Three lower bounds compared for a cosh-type well on the line

(a) A particle on the line has H = −d²/dx² + V with V = (1/2) cosh²x + 6 sech²x − 20 sech⁴x (ħ²/2m = 1). E₀ is its lowest energy. Bound E₀ by a solvable potential, by a factorization and by Temple's inequality.
(b) As in (a), with V = (1/2) cosh²x + 16 sech²x − 20 sech⁴x.

Bounds are rounded outwards (lower ones down, upper ones up), and energy variances are rounded up. Gaps, percentages and ratios of misses come from the rounded numbers as printed.

(a) The ground state has no node, so work among even states. Put y = sech²x ∈ (0, 1], so that y′ = −2y tanh x, tanh²x = 1 − y and V = 1/(2y) + 6y − 20y².

The Pöschl–Teller potential V₀ = −20y has levels eₙ = −(4 − 2n)² for n < 2, and a continuum from 0. Since
  y(V − V₀ − 13/2) = 1/2 − 13y/2 + 26y² − 20y³ = (1 − y)[18(y − 1/6)² + 2y²] ≥ 0
min–max gives E₀ ≥ −16 + 13/2 = −19/2.

For real W(x), integrating ‖ψ′ + Wψ‖² by parts gives H = A†A + U, with A = d/dx + W and U = V + W′ − W². As A†A ≥ 0, E₀ ≥ inf U, and a number lies under U if the difference can be written with no negative term. With W = ay tanh x, U = 1/(2y) + (6 − 2a)y + (−a² + 3a − 20)y² + a²y³, and inf U is largest near a = 4.68. For W = (14y/3) tanh x,
  W′ = 14y² − 28y/3 and W² = 196y²/9 − 196y³/9
  U = 1/(2y) − 10y/3 − 250y²/9 + 196y³/9
  y(U + 73/8) = 1/2 + 73y/8 − 10y²/3 − 250y³/9 + 196y⁴/9 = y(y − 11/12)²(328/27 + 196y/9) + (23/36)(y − 3/4)² + (9/64 − 121y/972) ≥ 0
so E₀ ≥ −73/8 = −9.125.

Let E₁ be the next level in this sector. With the same comparison to V₀ = −20y, min–max gives E₁ ≥ −4 + 13/2 = 5/2. If E₁ ≥ ρ, then (H − E₀)(H − ρ) ≥ 0, so a state of mean energy η < ρ and variance σ² gives Temple's bounds η − σ²/(ρ − η) ≤ E₀ ≤ η.

For ψ = φ = (sech x)^(9/2), (H + 81/4)ψ = (1/(2y) + 123y/4 − 20y²)φ. Averaging over the normalized φ², ⟨yⁿ⁺¹⟩/⟨yⁿ⟩ = (2n + 9)/(2(n + 5)), so ⟨1/y²⟩ = 48/35, ⟨1/y⟩ = 8/7, ⟨y⟩ = 9/10, ⟨y²⟩ = 33/40, ⟨y³⟩ = 429/560 and ⟨y⁴⟩ = 1287/1792. Then
  (ψ, (H + 81/4)ψ) = ⟨1/(2y) + 123y/4 − 20y²⟩ = 4/7 + 1107/40 − 33/2 = 3289/280
  ‖(H + 81/4)ψ‖² = ⟨1/(4y²) + 123/4 − 20y + 15129y²/16 − 1230y³ + 400y⁴⟩ = 12/35 + 123/4 − 18 + 499257/640 − 52767/56 + 32175/112 = 123819/896
so η = −81/4 + 3289/280 = −2381/280 and σ² = 123819/896 − (3289/280)² < 0.213. Thus E₀ ≥ −2381/280 − 0.213/(5/2 + 2381/280) > −8.5230.

So −8.5230 ≤ E₀ ≤ −8.5035, a gap of 0.39% of the zero-point energy (4.99). Numerically (uncertified) E₀ ≈ −8.51079. On the same scale the lower bounds −9.5000, −9.1250 and −8.5230 miss it by 20%, 12% and 0.24%, and the upper by 0.15%. Here Temple's inequality comes 0.61421/0.01221 ≈ 50 times closer than the factorization.

(b) Put y = sech²x ∈ (0, 1], so that y′ = −2y tanh x, tanh²x = 1 − y and V = 1/(2y) + 16y − 20y².

The Pöschl–Teller potential V₀ = −88y/9 has levels eₙ = −(8/3 − 2n)² for n < 4/3, and a continuum from 0. Since
  y(V − V₀ − 113/18) = 1/2 − 113y/18 + 232y²/9 − 20y³ = (1 − y)[20(y − 13/90)² + 67/810] ≥ 0
min–max gives E₀ ≥ −64/9 + 113/18 = −5/6.

With W = ay tanh x, U = 1/(2y) + (16 − 2a)y + (−a² + 3a − 20)y² + a²y³, and inf U is largest near a = 3.64. For W = (15y/4) tanh x,
  W′ = 45y²/4 − 15y/2 and W² = 225y²/16 − 225y³/16
  U = 1/(2y) + 17y/2 − 365y²/16 + 225y³/16
  y(U + 1/16) = 1/2 + y/16 + 17y²/2 − 365y³/16 + 225y⁴/16 = (225/16)(y² − 73y/90 − 1/24)² + (121/288)(y − 93/88)² + 13/2048 ≥ 0
so E₀ ≥ −1/16 = −0.0625.

The Pöschl–Teller potential V₀ = −12y has levels eₙ = −(3 − 2n)² for n < 3/2, and a continuum from 0. Since
  y(V − V₀ − 7) = 1/2 − 7y + 28y² − 20y³ = (y − 3/20)²(22 − 20y) + 1/200 + y/20 ≥ 0
min–max gives E₁ ≥ −1 + 7 = 6.

For ψ = (1 + y)φ with φ = (sech x)^(5/2), Hψ = (1/(2y) − 23/4 + 9y/2 + 83y²/4 − 20y³)φ. Averaging over the normalized φ², ⟨yⁿ⁺¹⟩/⟨yⁿ⟩ = (2n + 5)/(2(n + 3)), so ⟨1/y²⟩ = 8/3, ⟨1/y⟩ = 4/3, ⟨y⟩ = 5/6, ⟨y²⟩ = 35/48, ⟨y³⟩ = 21/32, ⟨y⁴⟩ = 77/128, ⟨y⁵⟩ = 143/256 and ⟨y⁶⟩ = 2145/4096. Then
  ‖ψ‖² = ⟨1 + 2y + y²⟩ = 1 + 5/3 + 35/48 = 163/48
  (ψ, Hψ) = ⟨1/(2y) − 21/4 − 5y/4 + 101y²/4 + 3y³/4 − 20y⁴⟩ = 2/3 − 21/4 − 25/24 + 3535/192 + 63/128 − 385/32 = 479/384
  ‖Hψ‖² = ⟨1/(4y²) − 23/(4y) + 601/16 − 31y − 1907y²/8 + 1667y³/4 + 4009y⁴/16 − 830y⁵ + 400y⁶⟩ = 2/3 − 23/3 + 601/16 − 155/6 − 66745/384 + 35007/128 + 308693/2048 − 59345/128 + 53625/256 = 1997/2048
so η = (479/384)/(163/48) = 479/1304 and σ² = (1997/2048)/(163/48) − (479/1304)² < 0.153. Thus E₀ ≥ 479/1304 − 0.153/(6 − 479/1304) > 0.3401.

So 0.3401 ≤ E₀ ≤ 0.3674, a gap of 0.71% of the zero-point energy (3.86). Numerically (uncertified) E₀ ≈ 0.36107. On the same scale the lower bounds −0.8334, −0.0625 and 0.3401 miss it by 31%, 11% and 0.54%, and the upper by 0.16%. Here Temple's inequality comes 0.42357/0.02097 ≈ 20 times closer than the factorization.